Five protons and seven neutrons in the 0g9/2 shell with pairing and a quadrupole force: bounds on the lowest I = 1, T = 1 level

Five protons and seven neutrons occupy one j = 9/2 orbit, a finite basis of 20 states, as in the simplest model of ⁹²Rh on a ⁸⁰Zr core. In MeV,
H = −3 n₀ − 0.88 n₁ − 0.65 n₂ − 0.35 n₃ − 0.02 n₄ + 0.29 n₅ + 0.48 n₆ + 0.48 n₇ + 0.18 n₈ − 0.55 n₉,
where n_J counts the pairs of angular momentum J = 0, …, 9 (isospin 1 for even J, 0 for odd). The pair energies are those of a quadrupole–quadrupole attraction, rounded, with a further 2 MeV of attraction for J = 0. Bound E, the lowest of the 39 levels with total spin I = 1 and isospin T = 1.

Bounds are rounded outwards (lower ones down, upper ones up), and the certificate's collected terms down. Gaps and percentages come from the printed numbers.

⟨H⟩ depends only on the mean n_J ≥ 0, so minimizing it under any conditions that every state obeys bounds E from below. There are 12·11/2 = 66 pairs, so E ≥ 66·(−3) = −198. Written as a sum over pairs, T² fixes Y = n₀ + n₂ + n₄ + n₆ + n₈ at T(T + 1)/2 + 3·12·10/8 = 46. Likewise I² fixes X = 2 n₁ + 6 n₂ + 12 n₃ + 20 n₄ + 30 n₅ + 42 n₆ + 56 n₇ + 72 n₈ + 90 n₉ at I(I + 1) + 12·10·j(j + 1) = 2 + 2970 = 2972. These sum rules give −97.24, at n₀ = 535/18, n₈ = 293/18 and n₉ = 20.

The square of the rank-k multipole operator (k = 2, …, 9) can't be negative. Recoupled into pairs, it is G_k = 12 + 2 Σ R_k(J) n_J ≥ 0, with R_k(J) = −10(−1)^J{9/2 9/2 J; 9/2 9/2 k} (a 6j symbol). The isovector one (k ≥ 1) is G′_k = 36 + 2 (Σ_(J even) − 3 Σ_(J odd)) R_k(J) n_J ≥ 0. The eight holes form pairs too. In a channel of w = 2J + 1 (singlet) or 3(2J + 1) (triplet) states, reordering the operators counts h_J = n_J + w(1 − 2·12/20) ≥ 0 of them, so n₀ ≥ 3/5, n₁ ≥ 3/5, n₂ ≥ 3, n₃ ≥ 7/5, n₄ ≥ 27/5, n₅ ≥ 11/5, n₆ ≥ 39/5, n₇ ≥ 3, n₈ ≥ 51/5 and n₉ ≥ 19/5. The SO(5) quasi-spin Casimir gives n₀ = [(12 − v)(14 − v)/4 + t(t + 1) − 2]/10 at seniority v and reduced isospin t. State counting allows (v, t) = (2, 0), (4, 1), (6, 2), (6, 1), (6, 0) and (8, 1), with n₀ = 14/5, 2, 8/5, 6/5, 1 and 3/5, so n₀ ≤ 14/5.

Of these 28 inequalities the minimum violates 17. Each step imposes the violated one that raises the bound most. Only the closest runners-up are named, and bounds come from the unrounded minima.
1. Imposing n₀ ≤ 14/5 gives E ≥ −36.01, at n₀ = 14/5, n₂ ≈ 29.37, n₈ ≈ 13.83 and n₉ = 20. In its place, G₅ (which was −54) would give −51.68, G₃ (which was −52) would give −54.37 and G₉ (which was −47) would give −55.88.
2. G₉ = 12 − (92378 n₀ − 75582 n₁ + 50388 n₂ − 27132 n₃ + 11628 n₄ − 3876 n₅ + 969 n₆ − 171 n₇ + 19 n₈ − n₉)/46189 is −25.6 there. Imposing G₉ ≥ 0 gives E ≥ −29.56, at n₀ = 14/5, n₁ ≈ 8.30, n₂ ≈ 18.31, n₈ ≈ 24.89 and n₉ ≈ 11.70. In its place, G′₁ (which was −107) would give −30.17, n₆ ≥ 39/5 would give −30.72 and G′₃ (which was −39) would give −30.92.
3. G′₉ = 36 − (92378 n₀ + 226746 n₁ + 50388 n₂ + 81396 n₃ + 11628 n₄ + 11628 n₅ + 969 n₆ + 513 n₇ + 19 n₈ + 3 n₉)/46189 is −30.3 there. Imposing G′₉ ≥ 0 gives E ≥ −22.47, at n₀ = 14/5, n₁ ≈ 3.67, n₂ ≈ 5.93, n₄ ≈ 23.55, n₈ ≈ 13.72 and n₉ ≈ 16.33. In its place, G′₂ (which was −26) would give −24.03.
4. G′₂ = 36 + (66 n₀ − 174 n₁ + 43 n₂ − 69 n₃ + n₄ + 57 n₅ − 32 n₆ + 96 n₇ − 12 n₈ − 108 n₉)/33 is −27.7 there. Imposing G′₂ ≥ 0 gives E ≥ −17.80, at n₀ = 14/5, n₁ ≈ 3.66, n₂ ≈ 6.88, n₄ ≈ 19.42, n₇ ≈ 4.49, n₈ ≈ 16.90 and n₉ ≈ 11.85. In its place, n₇ ≥ 3 would give −19.35.
5. Imposing n₆ ≥ 39/5 gives E ≥ −14.44, at n₀ = 14/5, n₁ ≈ 3.65, n₂ ≈ 8.31, n₄ ≈ 12.58, n₆ = 39/5, n₇ ≈ 5.31, n₈ ≈ 14.51 and n₉ ≈ 11.04. In its place, G₄ (which was −3.0) would give −17.07.
6. G₃ = 12 − (6006 n₀ + 4550 n₁ + 2093 n₂ − 555 n₃ − 2429 n₄ − 2709 n₅ − 1120 n₆ + 1568 n₇ + 2940 n₈ − 1764 n₉)/3003 is −2.3 there. Imposing G₃ ≥ 0 gives E ≥ −14.08, at n₀ = 14/5, n₁ ≈ 3.43, n₂ ≈ 7.70, n₄ ≈ 13.72, n₆ = 39/5, n₇ ≈ 5.32, n₈ ≈ 13.97 and n₉ ≈ 11.25. In its place, G′₁ (which was −26) would give −14.39.
7. Imposing n₃ ≥ 7/5 gives E ≥ −13.84, at n₀ = 14/5, n₁ ≈ 2.79, n₂ ≈ 7.66, n₃ = 7/5, n₄ ≈ 13.04, n₆ = 39/5, n₇ ≈ 4.90, n₈ ≈ 14.71 and n₉ ≈ 10.91. In its place, G′₁ (which was −29) would give −14.02.
8. G′₁ = 36 − (198 n₀ − 570 n₁ + 174 n₂ − 450 n₃ + 118 n₄ − 234 n₅ + 30 n₆ + 78 n₇ − 90 n₈ + 486 n₉)/99 is −22.6 there. Imposing G′₁ ≥ 0 gives E ≥ −13.80, at n₀ = 14/5, n₁ ≈ 2.56, n₂ ≈ 8.57, n₃ = 7/5, n₄ ≈ 9.19, n₅ ≈ 5.00, n₆ = 39/5, n₇ ≈ 0.787, n₈ ≈ 17.64 and n₉ ≈ 10.26. In its place, n₅ ≥ 11/5 would give −13.82.
9. Imposing n₇ ≥ 3 gives E ≥ −13.11, at n₀ = 14/5, n₁ ≈ 0.808, n₂ ≈ 7.65, n₃ ≈ 5.67, n₄ ≈ 10.35, n₅ ≈ 0.766, n₆ = 39/5, n₇ = 3, n₈ ≈ 17.40 and n₉ ≈ 9.76. In its place, G′₃ (which was −2.0) would give −13.61.
10. Imposing n₅ ≥ 11/5 gives E ≥ −12.50, at n₀ = 14/5, n₁ ≈ 2.29, n₂ ≈ 6.87, n₃ ≈ 2.89, n₄ ≈ 11.34, n₅ = 11/5, n₆ = 39/5, n₇ = 3, n₈ ≈ 17.18 and n₉ ≈ 9.62.
Now all 28 hold, and G₉, G′₉ and n₃ ≥ 7/5 are no longer tight. For a certificate, subtract the conditions with rounded multipliers, collect terms, and give all 66 pairs the lowest coefficient:
H ≥ H − 1.8851 (14/5 − n₀) − 0.018071 G′₂ − 0.33412 h₆ − 0.30055 G₃ − 0.11235 G′₁ − 1.1211 h₇ − 0.42457 h₅ − 0.67051 (Y − 46) − 0.009777 (X − 2972)
≥ 53.2241 − 0.9958 n₀ − 0.9958 n₁ − 0.9958 n₂ − 0.9958 n₃ − 0.9958 n₄ − 0.9958 n₅ − 0.9958 n₆ − 0.9958 n₇ − 0.9958 n₈ − 0.9958 n₉
≥ 53.2241 − 66·0.9958 ≥ −12.50.
Leaving out one group at a time, the linear program falls to −15.07 without the odd-rank G_k, to −14.80 without the hole pairs, to −14.43 without seniority and to −13.95 without the G′_k, and can spare the even-rank G_k.

Trial states in this sector bound E from above. One of greatest G₂, with n_J ≈ 1.40, 1.76, 7.73, 2.81, 9.54, 3.38, 10.68, 4.01, 16.66, 8.04, gives E ≤ −5.33. The best I = 1, T = 1 vector in 1,790 determinants (0.4 s), with n_J ≈ 2.15, 1.96, 6.27, 2.71, 9.48, 3.54, 11.22, 4.29, 16.88, 7.51, gives E ≤ −6.01. The best vector's excess of 6.49 MeV over −12.50 comes from the certificate's terms (multiplier times value in the unrounded state), led by 0.11235·13.1 for G′₁ (23%), 1.1211·1.29 for h₇ (22%), 1.8851·0.648 for (14/5 − n₀) (19%), 0.33412·3.42 for h₆ (18%) and 0.42457·1.34 for h₅ (9%).

For O of the form a†a†a† (T1) or a†a†a (T2), the three-body terms of O†O + OO† ≥ 0 cancel, which leaves 49 matrix conditions on the n_J, of size ≤ 10. Step 10 violates 27, above all T2 at rank 5/2 and isospin 1/2. That one implies −3 n₀ − 56 n₁ + 30 n₂ − 7 n₃ + 12 n₄ + 23 n₅ + 8 n₆ + 110 n₇ − 25 n₈ − 34 n₉ ≥ 0, where step 10 has −128, and this cut alone gives −11.76. With all 49, a minimum (uncertified) has n_J ≈ 2.80, 1.65, 6.35, 2.92, 10.53, 3.04, 9.53, 3.82, 16.78, 8.57.
conditions | E ≥ | gap | time
sum rules | −97.24 | 1290% | <1 ms
linear program | −12.50 | 92% | 4 ms
+ T1 | −11.13 | 72% | 20 ms
+ T2 | −9.63 | 51% | 50 ms
Gaps to the upper bound are shares of the 7.07 MeV of binding below 1.06, the mean energy of all T = 1 states. So −9.63 ≤ E ≤ −6.01 MeV, with the lower bound from the T2 row, whose own certificate isn't printed.

For 12 nucleons and I = 1, each isospin has its own value of Y, and so its own two lower bounds and upper bound:
T | levels | linear program | + T1, T2 | E ≤
0 | 14 | −10.53 | −7.24 | −2.37
1 | 39 | −12.50 | −9.63 | −6.01
2 | 13 | −8.85 | −5.87 | −2.62
3 | 4 | −6.17 | −4.04 | 0.05
The best trial state has T = 1, but these figures don't exclude T = 0 as the lowest.